An infinite octahedral (1T) layer of GeSe₂, with a cell of 6.9 bohr and model ions

The sheet has two axes of 6.9 bohr at 120°, and each cell holds Ge at (0, 0, 0) and Se at ±(1/3, 2/3, 2.6), given as two fractions of those axes and a height z in bohr. The atoms are clamped model ions, with Z = 4, r_c = 0.95 for Ge, and Z = 6, r_c = 0.85 for Se. They repel as point charges, and attract an electron by −Z[erf(2r/r_c + 2) + erf(2r/r_c − 2)]/2r. Electrons, N = 16 per cell, move in all of three-dimensional space with kinetic energy p²/2 and repulsion 1/r (atomic units). Bound the ground-state energy per cell, e, in the limit of large periodic supercells. Then do the same for a second geometry (sheet of corner-sharing squares), with N = 16. That sheet has two perpendicular axes of 8.9 bohr, and each cell holds Ge at (0, 0, 0) and Se at (1/2, 0, 0), (0, 1/2, 0), given as two fractions of those axes and a height z in bohr.

Bounds are rounded outwards (lower ones down, upper ones up). Gaps, percentages and bounds on energy differences come from the printed numbers.

From below. Replace the repulsion by erf(r/s)/r with s = 1.5, which is smaller and has a positive Fourier transform. Its energy then lies above its tangent at any reference charge (Onsager). Neutralize each ion by Gaussian clouds ∝ exp(−r²/w²), with the charges Ge 4 (w = 2.2); Se 6 (w = 1.8). The electrons become independent, and a cloud of charge q adds q erf(r/√(w² + s²))/r to its ion's potential, which makes it short-ranged:

r | 0.4 | 0.9 | 2 | 3 | 4
Ge | 1.2 | −0.33 | −0.57 | −0.15 | −0.034
Se | 1.9 | −1.0 | −0.68 | −0.14 | −0.024

The constants per cell are −N/(s√π) = −6.018 for the electrons' self-energy, −16.362 for the clouds', and 1.195 from the leftover repulsions Σqq′ erfc(d/√(w² + w′² + s²))/d between sites at distance d. They come from these pairs, at unrounded d:

pair | d | number per cell | energy
Ge–Se | 4.757 | 6 | 1.100
Se–Se | 6.551 | 3 | 0.028
Ge–Ge | 6.900 | 3 | 0.033
Se–Se | 6.900 | 6 | 0.030
Ge–Se | 8.381 | 6 | 0.004
others | – | – | 0.0001

Neumann walls can only lower the levels, so cut space at a centred slab of thickness 15. Outside it the potential exceeds −0.0039, so nothing there lies below the Fermi level, −0.148. Each screened ion's potential is negative from the walls on, so adding its mirror images lowers the potential inside and makes it periodic. Those bands are certified with 1899 cosine and plane waves, where a Schur complement for the others costs 0.0077, and on 81 k-points, where concavity in k costs 0.036. With both allowances they sum to at least −5.513, and the occupied ones, with all but the farthest waves' part of that complement, are:

band | near k = 0 | sampled range | electrons | energy
1 | −0.694 | −0.694 to −0.622 | 2 | −1.309
2 | −0.630 | −0.630 to −0.616 | 2 | −1.240
3 | −0.348 | −0.437 to −0.348 | 2 | −0.804
4 | −0.166 | −0.308 to −0.166 | 2 | −0.562
5 | −0.166 | −0.288 to −0.166 | 2 | −0.492
6 | −0.164 | −0.262 to −0.164 | 2 | −0.426
7 | −0.163 | −0.183 to −0.159 | 2 | −0.336
8 | −0.163 | −0.163 to −0.148 | 2 | −0.307
The energies total −5.476. Concavity, the farthest waves and rounding take off another 0.037.

From above. Take Bloch orbitals that vanish on the walls (1790 waves, periodic parts frozen around each of 25 k-points). Confining the electric field to the slab can only raise its energy (Thomson), which bounds the electrostatics by an Ewald sum over mirror images, whose cores only repel. The freezing damps exchange at separation r by no more than a factor 1 − (r/16)², and what lies beyond is negative and dropped.

trial state | kinetic | ions and Hartree ≤ | exchange ≤ | e ≤ | time
unpolarized | 7.669 | −25.113 | −4.618 | −22.06 | 34 s

The lower bound depends on the clouds as follows, each with its own s. The sums list the three constants in the order above, and gaps are relative to the trial state's exchange energy.

clouds | s | constants + bands | e ≥ | gap to −22.06, over 4.618 | time
points (w = 0) | 2.3 | −3.925 − 21.586 + 0.106 − 4.237 | −29.65 | 164% | 15 s
Ge 4 (w = 2.2); Se 6 (w = 1.8) | 1.5 | −6.018 − 16.362 + 1.195 − 5.513 | −26.70 | 100% | 15 s

At fixed clouds, s trades two losses, measured here in the best trial state: the dropped repulsion erfc(r/s)/r, mirror images included, and the energy of the density's fluctuations about its mean.

s | dropped repulsion | fluctuations | constants + bands | e ≥
0.68 | 0.381 | 8.99 | −13.275 − 18.252 + 0.676 − 1.551 | −32.41
1 | 0.837 | 5.04 | −9.027 − 17.615 + 0.818 − 2.463 | −28.29
1.5 | 1.92 | 2.54 | −6.018 − 16.362 + 1.195 − 5.513 | −26.70
1.9 | 3.10 | 1.64 | −4.751 − 15.264 + 1.673 − 8.772 | −27.12
2.2 | 4.15 | 1.24 | −4.103 − 14.443 + 2.159 − 11.512 | −27.90

The walls can also be moved in. The spreads are the electrons' uncertified rms z.

slab | potential outside ≥ | e ≥ (Neumann) | spread | e ≤ (Dirichlet) | spread
11 | −0.17 | −26.94 | some at the floor | −21.71 | 2.51
13 | −0.030 | −26.73 | 2.64 | −22.01 | 2.60
15 | −0.0039 | −26.70 | 2.61 | −22.06 | 2.64

So −26.70 ≤ e ≤ −22.06, a gap of 0.290 per electron. Per cell it is 100% of the trial exchange energy and 21% of the upper bound's size. Narrowing the slab to 11 costs 0.24 below and 0.35 above, and there the proved floor outside, which is not sharp, limits the Fermi level. At s = 1.5 the two losses make up 41.4% and 54.7% of the gap, and the band sum's allowances 0.9%, which leaves 3.0% for the rest.

The second sheet. With s = 1.6 and the clouds Ge 4 (w = 2.2); Se 6 (w = 1.8), the pair terms include 1.158 from 4 Ge–Se at 4.450, 0.070 from 4 Se–Se at 6.293 and 0.001 from 2 Ge–Ge at 8.900. In a slab of 11, the floor outside is −0.0058 and the bands fill to −0.169:

band | parity | near k = 0 | sampled range | electrons | energy
1 | even in z | −0.724 | −0.724 to −0.689 | 2 | −1.411
2 | even in z | −0.658 | −0.683 to −0.658 | 2 | −1.349
3 | even in z | −0.402 | −0.522 to −0.402 | 2 | −0.925
4 | even in z | −0.370 | −0.370 to −0.278 | 2 | −0.664
5 | even in z | −0.304 | −0.304 to −0.234 | 2 | −0.511
6 | odd in z | −0.251 | −0.251 to −0.209 | 2 | −0.460
7 | odd in z | −0.176 | −0.202 to −0.176 | 2 | −0.387
8 | even in z | −0.183 | −0.199 to −0.129 | 1.33 | −0.258
9 | even in z | −0.171 | −0.171 to −0.092 | 0.67 | −0.113
The energies total −6.078. Concavity, the farthest waves and rounding take off another 0.058.

trial state | kinetic | ions and Hartree ≤ | exchange ≤ | e ≤ | time
unpolarized | 7.573 | −25.031 | −4.539 | −21.99 | 20 s

clouds | s | constants + bands | e ≥ | gap to −21.99, over 4.539 | time
points (w = 0) | 2.3 | −3.925 − 21.586 + 0.137 − 4.222 | −29.60 | 168% | 4 s
Ge 4 (w = 2.2); Se 6 (w = 1.8) | 1.6 | −5.642 − 16.091 + 1.230 − 6.136 | −26.64 | 102% | 7 s
Ge 2.2 (w = 2.1) + 1.8 (w = 2.3); Se 6 (w = 1.8) | 1.6 | −5.642 − 16.100 + 1.223 − 6.120 | −26.64 | 102% | 5 s

s | dropped repulsion | fluctuations | constants + bands | e ≥
0.72 | 0.418 | 8.36 | −12.538 − 18.182 + 0.705 − 1.660 | −31.68
1.1 | 0.990 | 4.39 | −8.206 − 17.384 + 0.871 − 2.896 | −27.62
1.6 | 2.11 | 2.31 | −5.642 − 16.091 + 1.230 − 6.136 | −26.64
2 | 3.26 | 1.53 | −4.514 − 14.989 + 1.656 − 9.358 | −27.21
2.4 | 4.59 | 1.08 | −3.761 − 13.908 + 2.221 − 12.875 | −28.33

slab | potential outside ≥ | e ≥ (Neumann) | spread | e ≤ (Dirichlet) | spread
7 | −0.22 | −26.90 | some at the floor | −21.66 | 1.20
9 | −0.040 | −26.67 | 1.30 | −21.94 | 1.30
11 | −0.0058 | −26.64 | 1.28 | −21.99 | 1.34

So −26.64 ≤ e ≤ −21.99, a gap of 0.291 per electron. Per formula unit, the second energy minus the first lies between −4.58 and 4.71, though the upper bounds alone differ by 0.07.